Binary alloy on the ABC-stacked triangular lattice, with V₁, V₂, V₃, W₁ and W₂

The infinite ABC-stacked triangular lattice consists of the integer points (x, y, z) with x − y ≡ z mod 3, with metric R² = x² + xy + y² + 4z². Each site has an occupation n = 0 or 1, and H = Σ V nᵢnⱼ + Σ W nᵢnⱼnₖ, counting each pair once, with couplings labelled by symmetry class. A solute atom has n = 1, and a host atom n = 0. W₁ acts on every image of the equilateral triangle (2,−1,0), (0,0,0), (1,1,0) (2 per site). W₂ acts on every image of the triangle (0,0,0), (1,1,0), (1,0,1) (6 per site).

class | R² | example | pairs per site
1 | 3 | (0,0,0) to (1,1,0) | 3
2 | 5 | (0,0,0) to (1,0,1) | 3
3 | 8 | (0,0,0) to (0,2,1) | 3

Bound the least energy per site E₀ at each concentration θ from 0 to 1, for (V₁, V₂, V₃, W₁, W₂) = (8, −7, −2, 1, 1), (20, −9, 6, 11, 6), (6, 6, 6, 2, 1), (5, 1, 3, −1, 1) and (4, 1, 2, −1, 1).

With spatial averages θ = ⟨n⟩, P = ⟨nᵢnⱼ⟩ and T = ⟨nᵢnⱼnₖ⟩, the energy per site is E = 3V₁P₁ + 3V₂P₂ + 3V₃P₃ + 2W₁T₁ + 6W₂T₂. An inequality that holds in every state of a small cluster can be averaged over all the cluster's symmetry images. That makes it a linear constraint on these moments in any configuration, periodic or not. Below, a, b, c, … are the values on a cluster's sites, in order, and brackets give the classes of their pairs. Coexisting domains of two structures attain the chord between their points (θ, E). Kanamori's method proves a chord to be E₀ by writing E minus the chord as a sum of nonnegative terms.

For (8, −7, −2, 1, 1), E = 24P₁ − 21P₂ − 6P₃ + 2T₁ + 6T₂. A search of periodic cells suggests these structures, with moments (θ, P₁, P₂, P₃, T₁, T₂):
I: the pure host; (0, 0, 0, 0, 0, 0); E = 0
II: solute atoms only where y ≡ 0 mod 3 (3-site cell, space group C2/m); (1/3, 0, 1/9, 1/9, 0, 0); E = −3
III: solute atoms only where y ≡ 0, 1 mod 4 (4-site cell, space group P2/c); (1/2, 1/6, 1/3, 1/6, 0, 1/6); E = −3
IV: host atoms only where y ≡ 0 mod 3 (3-site cell, space group C2/m); (2/3, 1/3, 4/9, 4/9, 0, 2/9); E = −8/3
V: host atoms only at (0,0,0), with periods (2,0,−1), (2,−2,1), (0,2,1) (4-site cell, space group R-3m); (3/4, 1/2, 1/2, 3/4, 1/4, 1/4); E = −1
VI: the pure solute; (1, 1, 1, 1, 1, 1); E = 5

On the triangle a (0,0,0), b (1,1,0), c (1,0,1) [ab in class 1; abc in T₂], L₁ = ⟨ab(1−c)⟩ = P₁ − T₂ ≥ 0.
On the tetrahedron a (2,−1,0), b (0,0,0), c (1,1,0), d (1,0,1) [ad, bd, cd in class 2; abd, acd, bcd in T₂], L₂ = ⟨abcd + d(1−a)(1−b)(1−c)⟩ = θ − 3P₂ + 3T₂ ≥ 0.
On a (0,0,0), b (1,1,0), c (−1,2,0), d (1,0,1), e (0,2,1) [ab, ac, bc, de in class 1; ad, bd, be, ce in 2; ae, cd in 3], the integer N = a+b+c−d−e has ⟨N⟩ = θ and ⟨N²⟩ = 5θ + 8P₁ − 8P₂ − 4P₃, so N(N−1) ≥ 0 gives L₃ = θ + 2P₁ − 2P₂ − P₃ ≥ 0.
Chord I–II is exact, as E + 9θ = 3L₁ + 3L₂ + 6L₃ + 9P₁ + 2T₁ ≥ 0.
On (2,−1,0), (0,0,0), (1,1,0) [all pairs in class 1], (a+b+c−1)(a+b+c−2) ≥ 0 gives L₄ = 1 − 3θ + 3P₁ ≥ 0.
Chord II–III is exact, as E + 3 = 3L₁ + 3L₂ + 6L₃ + 3L₄ + 2T₁ ≥ 0.
On (0,0,0), (1,1,0), (1,0,1) [ac, bc in class 2; abc in T₂], L₅ = ⟨c(1−a)(1−b)⟩ = θ − 2P₂ + T₂ ≥ 0.
Chord III–IV is exact, as E − (2θ − 4) = L₂ + 6L₃ + 4L₄ + 3L₅ + 2T₁ ≥ 0.
On (0,0,0), (1,1,0) [in class 1], L₆ = ⟨(1−a)(1−b)⟩ = 1 − 2θ + P₁ ≥ 0.
On (2,−1,0), (0,0,0), (1,1,0) [all pairs in class 1; abc in T₁], ⟨a(1−b)(1−c) + b(1−a)(1−c) + c(1−a)(1−b)⟩ = 3θ − 6P₁ + 3T₁, so L₇ = θ − 2P₁ + T₁ ≥ 0.
Chord IV–V is exact, as E − (20θ − 16) = L₂ + 6L₃ + 3L₅ + 16L₆ + 2L₇ ≥ 0.
On (0,0,0), (0,2,1) [in class 3], L₈ = ⟨b(1−a)⟩ = θ − P₃ ≥ 0.
Chord V–VI is exact, as E − (24θ − 19) = (9/2)L₃ + 6L₅ + 19L₆ + 2L₇ + (3/2)L₈ ≥ 0.

The formation energies E − 5θ are −14/3 (II), −11/2 (III), −6 (IV) and −19/4 (V). A linear program at fixed θ also bounds E₀, starting from the range that the one-site moment leaves each term alone (Fréchet's inequalities). The table gives its bound at the θ of II, III, IV and V as larger clusters are admitted, and the worst gap there, relative to the 100/27 by which IV beats a random arrangement with the same θ, which has E = 28/27.

θ | 1/3 | 1/2 | 2/3 | 3/4 | gap
each term alone (Fréchet) | −9 | −27/2 | −10 | −25/4 | 284%
plus L on ≤ 3 sites | −11/2 | −5 | −9/2 | −17/8 | 68%
plus L on ≤ 4 sites | −13/3 | −5 | −9/2 | −17/8 | 54%
plus L on ≤ 5 sites | −3 | −3 | −8/3 | −1 | 0

For (20, −9, 6, 11, 6), E = 60P₁ − 27P₂ + 18P₃ + 22T₁ + 36T₂. The candidates are:
I: θ = 0, E = 0
VII: solute atoms only at (0,0,0), with periods (1,0,1), (3,−2,−1), (1,2,−1) (4-site cell, space group C2/m); (1/4, 0, 1/12, 0, 0, 0); E = −9/4
II: θ = 1/3, E = −1
VIII: solute atoms only where x + z ≡ 0 mod 2 (2-site cell, space group C2/m); (1/2, 1/6, 1/3, 0, 0, 1/6); E = 7
IV: θ = 2/3, E = 24
IX: host atoms only where y + 2z ≡ 0 mod 4 (4-site cell, space group C2/m); (3/4, 1/2, 1/2, 2/3, 1/4, 1/4); E = 43
X: host atoms only where 2x + z ≡ 0 mod 6 (6-site cell, space group C2/m); (5/6, 2/3, 2/3, 2/3, 1/2, 1/2); E = 63
VI: θ = 1, E = 109

Chord I–VII is exact, as E + 9θ = 9L₂ + 60P₁ + 18P₃ + 22T₁ + 9T₂ ≥ 0.
On the octahedron a (0,0,0), b (1,1,0), c (−1,2,0), d (1,0,1), e (−1,1,1), f (0,2,1), add these lines, whose means follow the arrows:
  −(a + b + c + d + e + f) → −6θ
  ab + ac + bc + de + df + ef → 6P₁
  ad + ae + bd + bf + ce + cf → 6P₂
  af + be + cd → 3P₃
  −(abc + def) → −2T₁
  −(abd + ace + ade + bcf + bdf + cef) → −6T₂
Over 2⁶ states the least sum is −1, so L₉ = 1 − 6θ + 6P₁ + 6P₂ + 3P₃ − 2T₁ − 6T₂ ≥ 0.
Chord VII–II is exact, as E − (15θ − 6) = 21L₂ + 6L₉ + 24P₁ + 34T₁ + 9T₂ ≥ 0.
On the tetrahedron a (0,0,0), b (1,1,0), c (−1,2,0), d (1,0,1) [ab, ac, bc in 1; ad, bd in 2; cd in 3; abc in T₁; abd in T₂], L₁₀ = ⟨acd + bcd(1−a) + (1−a)(1−b)(1−c)(1−d)⟩ = 1 − 4θ + 3P₁ + 2P₂ + P₃ − T₁ − T₂ ≥ 0.
Chord II–VIII is exact, as E − (48θ − 17) = 21L₂ + 5L₄ + 3L₉ + 9L₁₀ + 37T₁ ≥ 0.
On the tetrahedron a (0,0,0), b (1,1,0), c (−1,2,0), d (1,0,1) [ab in 1; cd in 3; abc in T₁; abd in T₂], L₁₁ = ⟨abcd + a(1−b)(1−c)(1−d) + (1−a)(1−c)(1−d)⟩ = 1 − 2θ − P₁ + P₃ + T₁ + T₂ ≥ 0.
Chord VIII–IV is exact, as E − (102θ − 44) = 3L₂ + 26L₄ + 9L₅ + 18L₁₁ + 4T₁ ≥ 0.
On the octahedron a (0,0,0), b (1,1,0), c (−1,2,0), d (1,0,1), e (−1,1,1), f (0,2,1) [ab, ac, bc, de, df, ef in 1; ad, ae, bd, bf, ce, cf in 2; af, be, cd in 3], N = a+b+c+d+e+f has ⟨N⟩ = 6θ and ⟨N²⟩ = 6θ + 12P₁ + 12P₂ + 6P₃, so (N−4)(N−5) ≥ 0 gives L₁₂ = 10 − 24θ + 6P₁ + 6P₂ + 3P₃ ≥ 0.
Chord IV–IX is exact, as E − (228θ − 128) = 3L₂ + 27L₅ + 68L₆ + 22L₇ + 6L₁₂ ≥ 0.
On (0,0,0), (1,0,1) [in class 2], L₁₃ = ⟨(1−a)(1−b)⟩ = 1 − 2θ + P₂ ≥ 0.
Chord IX–X is exact, as E − (240θ − 137) = 36L₅ + 68L₆ + 22L₇ + 6L₁₂ + 9L₁₃ ≥ 0.
On the sites of L₈, L₁₄ = ⟨(1−a)(1−b)⟩ = 1 − 2θ + P₃ ≥ 0.
Chord X–VI is exact, as E − (276θ − 167) = 36L₅ + 104L₆ + 22L₇ + 45L₁₃ + 18L₁₄ ≥ 0.
The formation energies E − 109θ are −59/2 (VII), −112/3 (II), −95/2 (VIII), −146/3 (IV), −155/4 (IX) and −167/6 (X). At θ = 2/3 the linear program's bound, with Fréchet's inequalities always kept, drops from 24 to 23 without L₂ and 427/18 without L₅. No other single L matters there.

For (6, 6, 6, 2, 1), E = 18P₁ + 18P₂ + 18P₃ + 4T₁ + 6T₂. The candidates are:
I: θ = 0, E = 0
XI: solute atoms only where 2x + z ≡ 0 mod 6 (6-site cell, space group C2/m); (1/6, 0, 0, 0, 0, 0); E = 0
XII: solute atoms only where 2x − y + z ≡ 0, 2 mod 6 (6-site cell, space group C2/m); (1/3, 1/18, 1/9, 0, 0, 0); E = 3
VIII: θ = 1/2, E = 10
IV: θ = 2/3, E = 70/3
XIII: host atoms only at (0,0,0), with periods (1,0,1), (3,−2,−1), (1,2,−1) (4-site cell, space group C2/m); (3/4, 1/2, 7/12, 1/2, 1/4, 5/12); E = 32
X: θ = 5/6, E = 41
VI: θ = 1, E = 64

Chord I–XI is exact, as E = 18P₁ + 18P₂ + 18P₃ + 4T₁ + 6T₂ ≥ 0.
Chord XI–XII is exact, as E − (18θ − 3) = 3L₉ + 9P₃ + 10T₁ + 24T₂ ≥ 0.
On a (0,0,0), b (1,1,0), c (−1,2,0), d (1,0,1), e (0,2,1), add:
  b → θ
  −(ab + bc) → −2P₁
  −(bd + be) → −2P₂
  ae + cd → 2P₃
  abc → T₁
  abd + bce + bde → 3T₂
Over 2⁵ states the least sum is 0, so L₁₅ = θ − 2P₁ − 2P₂ + 2P₃ + T₁ + 3T₂ ≥ 0.
On the sites of L₁₂, N = a+b+c+d+e+f has ⟨N⟩ = 6θ and ⟨N²⟩ = 6θ + 12P₁ + 12P₂ + 6P₃, so (N−2)(N−3) ≥ 0 gives L₁₆ = 1 − 4θ + 2P₁ + 2P₂ + P₃ ≥ 0.
Chord XII–VIII is exact, as E − (42θ − 11) = 2L₁₅ + 11L₁₆ + 3P₃ + 2T₁ ≥ 0.
On the tetrahedron a (2,−1,0), b (0,0,0), c (1,1,0), d (1,0,1) [ab, ac, bc in 1; ad, bd, cd in 2; abd, acd, bcd in T₂], L₁₇ = ⟨abc(1−d) + (1−a)(1−b)(1−c)(1−d)⟩ = 1 − 4θ + 3P₁ + 3P₂ − 3T₂ ≥ 0.
On the sites of L₁₂, N = a+b+c+d+e+f has ⟨N⟩ = 6θ and ⟨N²⟩ = 6θ + 12P₁ + 12P₂ + 6P₃, so (N−3)(N−4) ≥ 0 gives L₁₈ = 2 − 6θ + 2P₁ + 2P₂ + P₃ ≥ 0.
On the sites of L₉, add:
  −(ab + ac + bc + de + df + ef) → −6P₁
  −(ad + ae + bd + bf + ce + cf) → −6P₂
  af + be + cd → 3P₃
  abc + def → 2T₁
  abd + ace + ade + bcf + bdf + cef → 6T₂
Over 2⁶ states the least sum is −2, so L₁₉ = 2 − 6P₁ − 6P₂ + 3P₃ + 2T₁ + 6T₂ ≥ 0.
Chord VIII–IV is exact, as E − (80θ − 30) = 2L₁₇ + 12L₁₈ + 2L₁₉ ≥ 0.
Chord IV–XIII is exact, as E − (104θ − 46) = 4L₁₂ + 2L₁₇ + 2L₁₉ ≥ 0.
Chord XIII–X is exact, as E − (108θ − 49) = 4L₆ + 2L₇ + 4L₁₂ + 3L₁₄ + L₁₉ ≥ 0.
Chord X–VI is exact, as E − (138θ − 74) = 6L₅ + 26L₆ + 4L₇ + 30L₁₃ + 18L₁₄ ≥ 0.
The formation energies E − 64θ are −32/3 (XI), −55/3 (XII), −22 (VIII), −58/3 (IV), −16 (XIII) and −37/3 (X).

For (5, 1, 3, −1, 1), E = 15P₁ + 3P₂ + 9P₃ − 2T₁ + 6T₂. The candidates are:
I: θ = 0, E = 0
XI: θ = 1/6, E = 0
VII: θ = 1/4, E = 1/4
XII: θ = 1/3, E = 7/6
VIII: θ = 1/2, E = 9/2
XIV: host atoms only where 2x − y + z ≡ 0, 2 mod 6 (6-site cell, space group C2/m); (2/3, 7/18, 4/9, 1/3, 1/6, 5/18); E = 23/2
X: θ = 5/6, E = 20
VI: θ = 1, E = 31

On the sites of L₇, ⟨ab(1−c) + ac(1−b) + bc(1−a)⟩ = 3P₁ − 3T₁, so L₂₀ = P₁ − T₁ ≥ 0.
Chord I–XI is exact, as E = 2L₂₀ + 13P₁ + 3P₂ + 9P₃ + 6T₂ ≥ 0.
Chord XI–VII is exact, as E − (3θ − 1/2) = (1/2)L₉ + L₂₀ + 11P₁ + (15/2)P₃ + 9T₂ ≥ 0.
Chord VII–XII is exact, as E − (11θ − 5/2) = 4L₂ + (5/2)L₉ + (3/2)P₃ + 3T₁ + 9T₂ ≥ 0.
Chord XII–VIII is exact, as E − (20θ − 11/2) = 4L₂ + L₉ + (9/2)L₁₆ + (3/2)P₃ ≥ 0.
On the sites of L₇, L₂₁ = ⟨(1−a)(1−b)(1−c)⟩ = 1 − 3θ + 3P₁ − T₁ ≥ 0.
Chord VIII–XIV is exact, as E − (42θ − 33/2) = (3/2)L₁₄ + (9/2)L₁₈ + L₁₉ + 4L₂₁ ≥ 0.
Chord XIV–X is exact, as E − (51θ − 45/2) = (3/2)L₁₂ + (3/2)L₁₄ + L₁₉ + 4L₂₁ ≥ 0.
Chord X–VI is exact, as E − (66θ − 35) = 6L₅ + 9L₆ + 15L₁₃ + 9L₁₄ + 2L₂₁ ≥ 0.
The formation energies E − 31θ are −31/6 (XI), −15/2 (VII), −55/6 (XII), −11 (VIII), −55/6 (XIV) and −35/6 (X).

For (4, 1, 2, −1, 1), E = 12P₁ + 3P₂ + 6P₃ − 2T₁ + 6T₂. The candidates are:
I: θ = 0, E = 0
XI: θ = 1/6, E = 0
VII: θ = 1/4, E = 1/4
II: θ = 1/3, E = 1
VIII: θ = 1/2, E = 4
XV: host atoms only where 4x + 2y − z ≡ 0 mod 9 (3-site cell, space group C2/m); (2/3, 4/9, 1/3, 4/9, 1/3, 1/9); E = 9
X: θ = 5/6, E = 16
VI: θ = 1, E = 25

Chord I–XI is exact, as E = 2L₂₀ + 10P₁ + 3P₂ + 6P₃ + 6T₂ ≥ 0.
Chord XI–VII is exact, as E − (3θ − 1/2) = (1/2)L₉ + L₂₀ + 8P₁ + (9/2)P₃ + 9T₂ ≥ 0.
Chord VII–II is exact, as E − (9θ − 2) = 3L₂ + 2L₉ + 2T₁ + 9T₂ ≥ 0.
On a (0,0,0), b (1,1,0), c (−1,2,0), d (2,2,0), e (0,3,0), f (1,0,1), g (2,1,1), k (0,2,1), add:
  −(a + b + c + d + e + f + g + k) → −8θ
  ab + ac + bc + bd + be + de + fk + gk → 8P₁
  af + dg → 2P₂
  ak + cf + dk + eg → 4P₃
  −(abc + bce + bde + fgk) → −4T₁
  bfg + cek − (abf + bdg) → 0
Over 2⁸ states the least sum is −2, so L₂₂ = 1 − 4θ + 4P₁ + P₂ + 2P₃ − 2T₁ ≥ 0.
Chord II–VIII is exact, as E − (18θ − 5) = 2L₂ + 4L₁₆ + L₂₂ ≥ 0.
On the tetrahedron a (0,0,0), b (1,1,0), c (1,0,1), d (0,2,1) [bc in 2; ad in 3; abc, bcd in T₂], L₂₃ = ⟨abcd + (1−a)(1−c)(1−d) + c(1−a)(1−b)(1−d)⟩ = 1 − 2θ − P₂ + P₃ + 2T₂ ≥ 0.
Chord VIII–XV is exact, as E − (30θ − 11) = 3L₁₈ + 2L₂₁ + 3L₂₃ ≥ 0.
Chord XV–X is exact, as E − (42θ − 19) = L₁₂ + 3L₁₃ + L₁₉ + 4L₂₁ ≥ 0.
Chord X–VI is exact, as E − (54θ − 29) = 6L₅ + 6L₆ + 15L₁₃ + 6L₁₄ + 2L₂₁ ≥ 0.
The formation energies E − 25θ are −25/6 (XI), −6 (VII), −22/3 (II), −17/2 (VIII), −23/3 (XV) and −29/6 (X).

The searches whose results were kept took 2 s.